Proving the ground-state spin of a seven-site cluster with 11 bonds as the repulsion varies

The seven sites have one orbital each, and the 11 bonds are 1–2–…–7, 1–5, 2–4, 2–5, 2–7 and 4–6. The Hamiltonian is H = −t Σ hᵢⱼ + U Σ nᵢ↑nᵢ↓ + V Σ (nᵢ − 1)(nⱼ − 1), where hᵢⱼ = Σσ (c†ᵢσ cⱼσ + h.c.) hops along a bond. Here t = 1 and V = 2 on the bonds, so energies are in units of t.

E(S) is the finite model's lowest energy with six electrons and total spin S. Which spin is lowest at each point of 2 ≤ U ≤ 8?

Lower bounds are rounded down, intervals where the spin is proved are rounded inwards, and those that contain a crossing outwards. Percentages come from the printed intervals.

The one-electron levels are −3.436, −0.766, −0.618, −0.274, 1.244, 1.618 and 2.232, so six free electrons close a shell below a gap of 0.344. Values on a grid prove nothing in between, but each E is a minimum of functions linear in U, and so is concave. It therefore lies above the chord through any two lower bounds, between their points, and below the straight line ⟨H(U)⟩ of any one trial state, whose slope is that state's number of doubly occupied sites. The lower bounds below come from verified Cholesky factorizations (the numbers of multiplets are 490 for S = 0 and 588 for S = 1; 2.0 s in all), and the lines from the lowest state at each point, rounded upwards.

U | E(0) ≥ | line above E(0) | E(1) ≥ | line above E(1) | other spins ≥
2 | −10.6930 | −14.0326 + 1.6699U | −10.5432 | −13.7569 + 1.6069U | −7.1926
3 | −9.1007 | −13.6104 + 1.5033U | −9.0319 | −13.2149 + 1.3944U | −6.5745
3.5 | −8.3788 | −13.1907 + 1.3749U | −8.3729 | −12.6977 + 1.2357U | −6.3022
4 | −7.7415 | −12.3454 + 1.151U | −7.8002 | −12.0145 + 1.0537U | −6.0522
4.5 | −7.2447 | −11.0404 + 0.8436U | −7.3183 | −11.2674 + 0.8777U | −5.8239
5 | −6.8746 | −10.1671 + 0.6586U | −6.9177 | −10.568 + 0.7301U | −5.6164
5.5 | −6.5729 | −9.63 + 0.5559U | −6.5828 | −9.9627 + 0.6146U | −5.4285
6 | −6.3139 | −9.2163 + 0.4838U | −6.2989 | −9.4485 + 0.525U | −5.2586
7 | −5.8853 | −8.5453 + 0.3801U | −5.8422 | −8.6255 + 0.3977U | −4.9667
8 | −5.5440 | −7.9949 + 0.3064U | −5.4898 | −7.9881 + 0.3124U | −4.7282

The lines above E(0) from U = 7 and 8 meet at U ≈ 7.4681, at a height of −5.7067. The nearest rival chord, under E(1), is at −5.6772 there and clears both ends too, so S = 0 on that whole interval. Between U = 6 and 5.5, the chord under E(1) minus the line −9.2163 + 0.4838U above E(0) goes from 0.0146 to −0.0274, which gives S = 0 from 6 down to 5.83. Between U = 5.5 and 6, the chord under E(0) minus the line −9.9627 + 0.6146U above E(1) goes from 0.0095 to −0.0388, which gives S = 1 from 5.5 up to 5.59. The points were chosen one at a time, each near the middle of a long stretch that was still open. Using every interval's chords and the lines from its two ends, they decide this much:

point added | proved | share of the range left open
2 and 8 | S = 0 on (2, 2.18) and (7.9, 8) | 95%
4 | S = 0 on (2, 2.5) and (7.81, 8); S = 1 on (3.87, 4.11) | 85%
6 | S = 0 on (2, 2.5), (5.95, 6.18) and (7.46, 8); S = 1 on (3.87, 4.17) | 74%
5 | S = 0 on (2, 2.5), (5.9, 6.18) and (7.46, 8); S = 1 on (3.87, 4.31) and (4.69, 5.25) | 61%
3 | S = 0 on (2, 3.25), (5.9, 6.18) and (7.46, 8); S = 1 on (3.81, 4.31) and (4.69, 5.25) | 48%
7 | S = 0 on (2, 3.25) and (5.9, 8); S = 1 on (3.81, 4.31) and (4.69, 5.25) | 27%
5.5 | S = 0 on (2, 3.25) and (5.83, 8); S = 1 on (3.81, 4.31) and (4.69, 5.59) | 20%
3.5 | S = 0 on (2, 3.52) and (5.83, 8); S = 1 on (3.66, 4.31) and (4.69, 5.59) | 13%
4.5 | S = 0 on (2, 3.52) and (5.83, 8); S = 1 on (3.66, 5.59) | 6.3%

The singlet and the triplet cross somewhere in 3.52 ≤ U ≤ 3.66. At U = 3.5 their lines' slopes are 1.3749 and 1.2357, so raising U favours the triplet. The triplet and the singlet cross somewhere in 5.59 ≤ U ≤ 5.83. At U = 5.5 their lines' slopes are 0.6146 and 0.5559, so raising U favours the singlet.